Bounds on the spin states of two spin-1 ions joined by a ligand at 90°

The cluster has six orbitals and eight electrons, with model parameters in eV:
- ions A and B: orbitals d₁ and d₂ at ε = −3.8; U = 4, J = 0.6
- ligand L: orbitals x and y at ε = −6; U = 4, J = 1.2
Each atom has Σ εᵢnᵢ + U Σ nᵢ↑nᵢ↓, plus Kanamori's (U − 5J/2)nᵢnⱼ − 2J Sᵢ·Sⱼ + J(c†ᵢ↑c†ᵢ↓cⱼ↓cⱼ↑ + h.c.) for each pair of its orbitals. The hopping −t Σσ (c†ᵢσ cⱼσ + h.c.) has t = 0.42 for A(d₁)–L(x), A(d₁)–L(y) and B(d₁)–L(y); t = −0.42 for B(d₁)–L(x); t = −0.1 for A(d₁)–B(d₁).

E(S) is this finite model's lowest energy with total spin S, measured from −22.8 eV, the rounded minimum without hopping. Which spin is lowest, and how much of the Hilbert space does a proof need?

Bounds are rounded outwards (lower ones down, upper ones up, after a tiny safety margin that can shift even round values). Unless stated otherwise, differences and percentages come from the printed numbers.

Write n(s) for an atom with n electrons and spin s. The atomic multiplets used below are
- A and B: 1(1/2) at −3.8; 2(1) at −5.4; 2(0) at −4.2; 3(1/2) at −2.4
- L: 2(1) at −11.6; 2(0) at −9.2 and −6.8; 3(1/2) at −12; 4(0) at −12

Sort the states of spin S into classes by the multiplet on each atom, merging classes that differ by a symmetry of the bond pattern. If a state's parts have lengths xₖ, then ⟨H⟩ ≥ Σ fₖxₖ² − 2Σ τₖₗxₖxₗ, where fₖ is class k's atomic energy and τₖₗ, for l < k, is the norm of the hopping between two classes. So this comparison matrix's lowest eigenvalue bounds E(S) from below. H also conserves the parity of the electron count in each of {A(d₁), L(x), L(y), B(d₁)}, A(d₂) and B(d₂), so each parity sector can have its own matrix, and E(S) is at least the least of their bounds. Numerically a lowest state lies in (even, odd, odd) for S = 0, 1 and 2. There the matrix has eight classes for S = 0, eight classes for S = 1 and three classes for S = 2. Hopping within a class lowers f by the amount shown.

class | A L B | f | τ to earlier rows, S = 0 | τ to earlier rows, S = 1 | τ to earlier rows, S = 2 | x² at the bound, S = 0 | true weight
1 | 2(1) 4(0) 2(1) | 0 | – | – | – | 0.913 | 0.931
2 | 2(1) 4(0) 2(0) | 1.2 | no such state | – | no such state | – | –
3 | 2(0) 4(0) 2(0) | 2.4 | – | no such state | no such state | 0.0001 | <10⁻⁵
4 | 3(1/2) 3(1/2) 2(1) | 3 | 0.840 to 1, 0.0500 within | 0.840 to 1, 0.594 to 2, 0.100 within | 0.840 to 1, 0.100 within | 0.079 | 0.067
5 | 3(1/2) 3(1/2) 2(0) | 4.2 | 0.840 to 3, 0.0866 to 4, 0.0500 within | 0.594 to 2, 0.0866 to 4, 0.0500 within | no such state | 0.0005 | 0.00008
6 | 3(1/2) 4(0) 1(1/2) | 4.6 | 0.173 to 1, 0.100 to 3, 0.727 to 4, 0.420 to 5 | 0.141 to 1, 0.141 to 2, 0.727 to 4, 0.420 to 5 | no such state | 0.006 | 0.001
7 | 3(1/2) 2(1) 3(1/2) | 6.4 | 0.420 to 4, 0.727 to 5 | 0.727 to 4, 0.594 to 5 | 0.840 to 4 | 0.0004 | 0.0003
8 | 3(1/2) 2(0) 3(1/2) | 8.8 | 0.727 to 4, 0.420 to 5 | 0.727 to 4, 0.420 to 5 | no such state | 0.0006 | 0.0004
9 | 3(1/2) 2(0) 3(1/2) | 11.2 | 0.727 to 4, 0.420 to 5 | 0.727 to 4, 0.420 to 5 | no such state | 0.0003 | <10⁻⁵

With their entries unrounded, the matrices' lowest eigenvalues are at least −0.2608, −0.2938 and −0.2332. Next, keep all states below a cut in f. Alone they give an upper bound. Keeping their coupling to the rest, whose own block is replaced by floors from its comparison matrix, gives a lower bound. For S = 0 the cuts keep 1, 5, 50 and 72 of 105 states. The last row is a verified diagonalization, and the others took 0.4 s in all.

method | E(0) | E(1) | E(2)
classes by charge alone | ≥ −0.5043 | ≥ −0.3974 | ≥ −0.2362
classes by multiplet | ≥ −0.2675 | ≥ −0.3261 | ≥ −0.2362
classes by multiplet and parity | ≥ −0.2608 | ≥ −0.2938 | ≥ −0.2332
cut at 1 eV | [−0.261, 0.001] | [−0.294, 0.001] | [−0.234, 0.001]
cut at 3 eV | [−0.261, 0.001] | [−0.282, 0.001] | [−0.234, 0.001]
cut at 6 eV | [−0.2314, −0.2257] | [−0.2298, −0.2236] | [−0.2264, −0.2193]
cut at 10 eV | [−0.2314, −0.2313] | [−0.2298, −0.2296] | [−0.2264, −0.2263]
all states | [−0.23135, −0.23134] | [−0.22971, −0.22970] | [−0.22639, −0.22638]

For S = 0 the multiplet bound in the sector shown misses the last row's upper end by 0.02946 eV, or 13% of |E(0)|, which measures the gain from hopping. Making the true state's couplings between classes all negative accounts for <0.1% of the unrounded slack; that part is interference around loops of classes. The ground state is a singlet, and the triplet is 1.63 to 1.65 meV higher. Given its upper bound, the rows down to the cut at 6 eV already exclude the other spins shown. Comparing the bounds by multiplet and parity with each other would wrongly favour S = 1. Successive intervals from S = 0 are in the ratio 1 : 2.02, where a Heisenberg coupling gives 1 : 2 and pure double exchange gives equal ones.

With every hopping scaled, the bound by multiplet and parity and a numerical eigenvector give these brackets.

factor | E(0) | E(1) | E(2) | width/|E(0)|
0.25 | [−0.01542, −0.01506] | [−0.01542, −0.01492] | [−0.01479, −0.01466] | 2.4%
0.5 | [−0.0629, −0.0597] | [−0.0645, −0.0592] | [−0.05916, −0.05821] | 5.4%
1.5 | [−0.604, −0.496] | [−0.754, −0.493] | [−0.508, −0.488] | 22%
2 | [−1.090, −0.835] | [−1.434, −0.831] | [−0.863, −0.824] | 31%